From DQG towards DQG+T1+T2, one inequality at a time: HNOH, (7e, 6o)

The model geometry is planar Cs, with these bond lengths in Å: N–O 1.34; N–H1 1.03; O–H2 0.97. Angles: H1–N–O 101°, H2–O–N 105°. Dihedral: H1–N–O–H2 180°. H is the Coulomb Hamiltonian of 7 electrons in the 6 natural orbitals of a ²A″ CASSCF/cc-pVDZ solution, with 5 inner orbitals (5 a′) kept full. This finite model is defined by its integrals in double precision, and its lower bounds say nothing about the continuum.

Orbitals (Cs labels; main atomic weights):
1 (a″): π(N–O); O 2p 83%, N 2p 17%
2 (a′): σ(O–H2); O 2p 64%, H2 1s 28%
3 (a′): σ(N–O); O 2p 56%, N 2p 40%
4 (a″): π*(N–O); N 2p 82%, O 2p 17%
5 (a′): σ*(N–O); N 2p 46%, O 2p 30%
6 (a′): σ*(O–H2); H2 1s 59%, O 2p 22%, non-valence 11%

The determinant Φ with occupations |222100⟩ and unpaired spins up lies at −130.3881 hartree. E is H's lowest doublet eigenvalue, in millihartree (mEh) from there, and −E will be called the correlation energy. Starting from the DQG lower bound, how much does each short violated inequality of type T1 or T2 buy?

Energy bounds are rounded outwards (lower ones down, upper ones up). The gaps and percentages that follow come from the printed numbers.

⟨H⟩ is linear in the one- and two-electron density matrices (the moments), so its minimum under conditions that every state obeys is a lower bound, here certified in interval arithmetic. The minimizing moments are called the optimum. With annihilators a, occupations n = a†a and their total N, ⟨B†B⟩ ≥ 0 for any linear combination B of monomials aa (D), a†a† (Q) or a†a (G). For aaa (T1) or a†aa (T2), the three-electron terms cancel in ⟨B†B + BB†⟩ ≥ 0. With S_z = S = 1/2, the sum rules are ⟨X(N↑ − 4)⟩ = ⟨X(N↓ − 3)⟩ = ⟨XS₊⟩ = 0 for X = 1 or a†a.

Full CI (102 ²A″ functions) gives a state Ψ with the leading weights |222100⟩ 0.966, |220120⟩ 0.010, |121210⟩ 0.0091, |202102⟩ 0.0082, |211111⟩ 0.0031, |112201⟩ 0.0011 and occupations 1.988, 1.977, 1.965, 1.011, 0.035, 0.023. Ψ proves E ≤ −73.5018 and is numerically exact, so a lower bound's gap to that is its own slack. DQG gives E ≥ −76.70, a gap of 4.4% of the correlation energy, and DQG+T1+T2 gives E ≥ −73.6461 (0.20%, in 4.7 s). Each step below finds a few monomials that expose a violation in the last optimum, imposes the condition on all their combinations (a small block of its matrix), and minimizes again. Progress is given as a share of the way from DQG to DQG+T1+T2. Moments are uncertified, and those of the DQG optimum include the occupations 1.987, 1.975, 1.963, 1.012, 0.038, 0.025.

Step 1. The optimum violates T2 on orbitals 2 [σ(O–H2)], 3 [σ(N–O)], 5 [σ*(N–O)] and 6 [σ*(O–H2)]. Take B₁ = a†₆↓a₆↑a₅↑ and B₂ = a†₃↓a₆↑a₂↑ (braces are anticommutators).
rounded mean of | Ψ | DQG
{B₁†, B₁} = n₅↑n₆↑(1−n₆↓) + (1−n₅↑)(1−n₆↑)n₆↓ = n₆↓ + n₅↑n₆↑ − n₅↑n₆↓ − n₆↑n₆↓ | 0.0013 | 0.0011
{B₂†, B₂} = n₂↑(1−n₃↓)n₆↑ + (1−n₂↑)n₃↓(1−n₆↑) | 0.0004 | 0.0004
{B₁†, B₂} = [n₆↑ + (1−n₆↑)]a†₃↓a†₅↑a₆↓a₂↑ = a†₃↓a†₅↑a₆↓a₂↑ | −0.0004 | −0.0019
In the last column the cross term's size exceeds the Cauchy–Schwarz limit √(0.0011×0.0004) = 0.0007. For B = B₁ + B₂, ⟨B†B + BB†⟩ = 0.0011 + 0.0004 − 2×0.0019 = −0.0023, against 0.0009 in Ψ. Then E ≥ −76.67, up by 0.03, and 1.0% of the way.

Step 2. The optimum violates T2 on orbitals 2 [σ(O–H2)], 3 [σ(N–O)], 5 [σ*(N–O)] and 6 [σ*(O–H2)]. Take B₁ = a†₂↓a₆↑a₃↑ and B₂ = a†₂↓a₅↑a₂↑.
rounded mean of | Ψ | after step 1
{B₁†, B₁} = (1−n₂↓)n₃↑n₆↑ + n₂↓(1−n₃↑)(1−n₆↑) = n₂↓ − n₂↓n₃↑ − n₂↓n₆↑ + n₃↑n₆↑ | 0.0242 | 0.0242
{B₂†, B₂} = n₂↑(1−n₂↓)n₅↑ + (1−n₂↑)n₂↓(1−n₅↑) | 0.0031 | 0.0020
{B₁†, B₂} = [(1−n₂↓) + n₂↓]a†₃↑a†₆↑a₅↑a₂↑ = a†₃↑a†₆↑a₅↑a₂↑ | 0.0082 | 0.0097
In the last column the cross term's size exceeds the Cauchy–Schwarz limit √(0.0242×0.0020) = 0.0070. For B = B₁ − 2B₂, ⟨B†B + BB†⟩ = 0.0242 + 4×0.0020 − 4×0.0097 = −0.0066, against 0.0038 in Ψ. Then E ≥ −76.61, up by 0.06, and 2.9% of the way.

Step 3. The optimum violates T2 on orbitals 2 [σ(O–H2)], 3 [σ(N–O)], 5 [σ*(N–O)] and 6 [σ*(O–H2)]. Take B₁ = a†₂↓a₃↑a₂↑ and B₂ = a†₅↓a₆↑a₂↑.
rounded mean of | Ψ | after step 2
{B₁†, B₁} = n₂↑(1−n₂↓)n₃↑ + (1−n₂↑)n₂↓(1−n₃↑) = n₂↓ − n₂↑n₂↓ + n₂↑n₃↑ − n₂↓n₃↑ | 0.0014 | 0.0005
{B₂†, B₂} = n₂↑(1−n₅↓)n₆↑ + (1−n₂↑)n₅↓(1−n₆↑) | 0.0008 | 0.0005
{B₁†, B₂} = [n₂↑ + (1−n₂↑)]a†₃↑a†₅↓a₆↑a₂↓ = a†₃↑a†₅↓a₆↑a₂↓ | −0.0004 | −0.0013
In the last column the cross term's size exceeds the Cauchy–Schwarz limit √(0.0005×0.0005) = 0.0005. For B = B₁ + B₂, ⟨B†B + BB†⟩ = 0.0005 + 0.0005 − 2×0.0013 = −0.0016, against 0.0014 in Ψ. Then E ≥ −76.60, up by 0.01, and 3.3% of the way.

Step 4. The optimum violates T1 on orbitals 2 [σ(O–H2)], 3 [σ(N–O)], 5 [σ*(N–O)] and 6 [σ*(O–H2)]. Take B₁ = a₅↓a₂↓a₂↑ and B₂ = a₆↓a₃↓a₂↑.
rounded mean of | Ψ | after step 3
{B₁†, B₁} = n₂↑n₂↓n₅↓ + (1−n₂↑)(1−n₂↓)(1−n₅↓) = 1 − n₂↑ − n₂↓ − n₅↓ + n₂↑n₂↓ + n₂↑n₅↓ + n₂↓n₅↓ | 0.0226 | 0.0226
{B₂†, B₂} = n₂↑n₃↓n₆↓ + (1−n₂↑)(1−n₃↓)(1−n₆↓) | 0.0028 | 0.0020
{B₁†, B₂} = [n₂↑ + (1−n₂↑)]a†₂↓a†₅↓a₆↓a₃↓ = a†₂↓a†₅↓a₆↓a₃↓ | 0.0073 | 0.0083
In the last column the cross term's size exceeds the Cauchy–Schwarz limit √(0.0226×0.0020) = 0.0067. For B = B₁ − 3B₂, ⟨B†B + BB†⟩ = 0.0226 + 9×0.0020 − 6×0.0083 = −0.0092, against 0.0040 in Ψ. Then E ≥ −76.59, up by 0.01, and 3.6% of the way.

Step 5. The optimum violates T2 on orbitals 2 [σ(O–H2)], 3 [σ(N–O)], 5 [σ*(N–O)] and 6 [σ*(O–H2)]. Take B₁ = a†₆↑a₅↓a₂↓ and B₂ = a†₂↑a₃↓a₂↓.
rounded mean of | Ψ | after step 4
{B₁†, B₁} = n₂↓n₅↓(1−n₆↑) + (1−n₂↓)(1−n₅↓)n₆↑ = n₆↑ + n₂↓n₅↓ − n₂↓n₆↑ − n₅↓n₆↑ | 0.0228 | 0.0219
{B₂†, B₂} = (1−n₂↑)n₂↓n₃↓ + n₂↑(1−n₂↓)(1−n₃↓) | 0.0017 | 0.0006
{B₁†, B₂} = [n₂↓ + (1−n₂↓)]a†₂↑a†₅↓a₆↑a₃↓ = a†₂↑a†₅↓a₆↑a₃↓ | 0.0057 | 0.0056
In the last column the cross term's size exceeds the Cauchy–Schwarz limit √(0.0219×0.0006) = 0.0036. For B = B₁ − 3B₂, ⟨B†B + BB†⟩ = 0.0219 + 9×0.0006 − 6×0.0056 = −0.0063, against 0.0039 in Ψ. Then E ≥ −76.57, up by 0.02, and 4.3% of the way.

Step 6. The optimum violates T1 on orbitals 2 [σ(O–H2)], 3 [σ(N–O)], 5 [σ*(N–O)] and 6 [σ*(O–H2)]. Take B₁ = a₅↓a₅↑a₂↓ and B₂ = a₆↑a₅↓a₃↓.
rounded mean of | Ψ | after step 5
{B₁†, B₁} = n₂↓n₅↑n₅↓ + (1−n₂↓)(1−n₅↑)(1−n₅↓) = 1 − n₂↓ − n₅↑ − n₅↓ + n₂↓n₅↑ + n₂↓n₅↓ + n₅↑n₅↓ | 0.0195 | 0.0189
{B₂†, B₂} = n₃↓n₅↓n₆↑ + (1−n₃↓)(1−n₅↓)(1−n₆↑) | 0.0009 | −0.0001
{B₁†, B₂} = −[n₅↓ + (1−n₅↓)]a†₂↓a†₅↑a₆↑a₃↓ = −a†₂↓a†₅↑a₆↑a₃↓ | −0.0022 | −0.0038
The last column's −0.0001 for B₂ is already impossible, and the cross term makes it worse. For B = B₁ + 4B₂, ⟨B†B + BB†⟩ = 0.0189 − 16×0.0001 − 8×0.0038 = −0.0131, against 0.0163 in Ψ. Then E ≥ −76.56, up by 0.01, and 4.6% of the way.

Step 7. The optimum violates T2 on orbitals 2 [σ(O–H2)], 3 [σ(N–O)], 5 [σ*(N–O)] and 6 [σ*(O–H2)]. Take B₁ = a†₆↑a₅↓a₂↓, B₂ = a†₆↑a₆↓a₃↓ and B₃ = a†₅↑a₅↓a₃↓.
rounded mean of | Ψ | after step 6
{B₁†, B₁} = n₂↓n₅↓(1−n₆↑) + (1−n₂↓)(1−n₅↓)n₆↑ = n₆↑ + n₂↓n₅↓ − n₂↓n₆↑ − n₅↓n₆↑ | 0.0228 | 0.0222
{B₂†, B₂} = n₃↓(1−n₆↑)n₆↓ + (1−n₃↓)n₆↑(1−n₆↓) | 0.0026 | 0.0027
{B₃†, B₃} = n₃↓(1−n₅↑)n₅↓ + (1−n₃↓)n₅↑(1−n₅↓) | 0.0009 | 0.0003
{B₁†, B₂} = [(1−n₆↑) + n₆↑]a†₂↓a†₅↓a₆↓a₃↓ = a†₂↓a†₅↓a₆↓a₃↓ | 0.0073 | 0.0081
{B₁†, B₃} = −[n₅↓ + (1−n₅↓)]a†₂↓a†₅↑a₆↑a₃↓ = −a†₂↓a†₅↑a₆↑a₃↓ | −0.0022 | −0.0037
{B₂†, B₃} = [n₃↓ + (1−n₃↓)]a†₅↑a†₆↓a₆↑a₅↓ = a†₅↑a†₆↓a₆↑a₅↓ | −0.0009 | −0.0004
For B = B₁ − 2B₂ + 2B₃, the last column gives ⟨B†B + BB†⟩ = 0.0222 + 4×0.0027 + 4×0.0003 − 4×0.0081 − 4×0.0037 + 8×0.0004 = −0.0098, against 0.0060 in Ψ. Then E ≥ −76.49, up by 0.07, and 6.9% of the way.

Step 8. The optimum violates T2 on orbitals 2 [σ(O–H2)], 3 [σ(N–O)], 5 [σ*(N–O)] and 6 [σ*(O–H2)]. Take B₁ = a†₆↓a₅↑a₂↑ and B₂ = a†₆↓a₆↑a₃↑.
rounded mean of | Ψ | after step 7
{B₁†, B₁} = n₂↑n₅↑(1−n₆↓) + (1−n₂↑)(1−n₅↑)n₆↓ = n₆↓ + n₂↑n₅↑ − n₂↑n₆↓ − n₅↑n₆↓ | 0.0250 | 0.0241
{B₂†, B₂} = n₃↑n₆↑(1−n₆↓) + (1−n₃↑)(1−n₆↑)n₆↓ | 0.0030 | 0.0029
{B₁†, B₂} = [(1−n₆↓) + n₆↓]a†₂↑a†₅↑a₆↑a₃↑ = a†₂↑a†₅↑a₆↑a₃↑ | 0.0082 | 0.0095
In the last column the cross term's size exceeds the Cauchy–Schwarz limit √(0.0241×0.0029) = 0.0084. For B = B₁ − 2B₂, ⟨B†B + BB†⟩ = 0.0241 + 4×0.0029 − 4×0.0095 = −0.0023, against 0.0042 in Ψ. Then E ≥ −76.48, up by 0.01, and 7.2% of the way.

Some later steps, taken in the same way:
step | type | the block's lowest eigenvalue | E ≥ | of the way | gap over −E
10 | T2 | −0.00042 | −76.45 | 8.2% | 4.0%
15 | T1 | −0.00063 | −76.34 | 12% | 3.9%
20 | T1 | −0.00043 | −76.23 | 15% | 3.7%
30 | T2 | −0.00021 | −76.09 | 20% | 3.5%
40 | T2 | −0.00016 | −76.00 | 23% | 3.4%

At step 10, withdrawing the block of step 1, 2, 3, 4, 5, 6, 7 or 8 would cost under 0.01, 0.01, 0.02, 0.01, 0.05, 0.02, 0.08 or 0.02 mEh. After step 40, the whole matrices still have an eigenvalue of −0.0013 in T1 and −0.0022 in T2.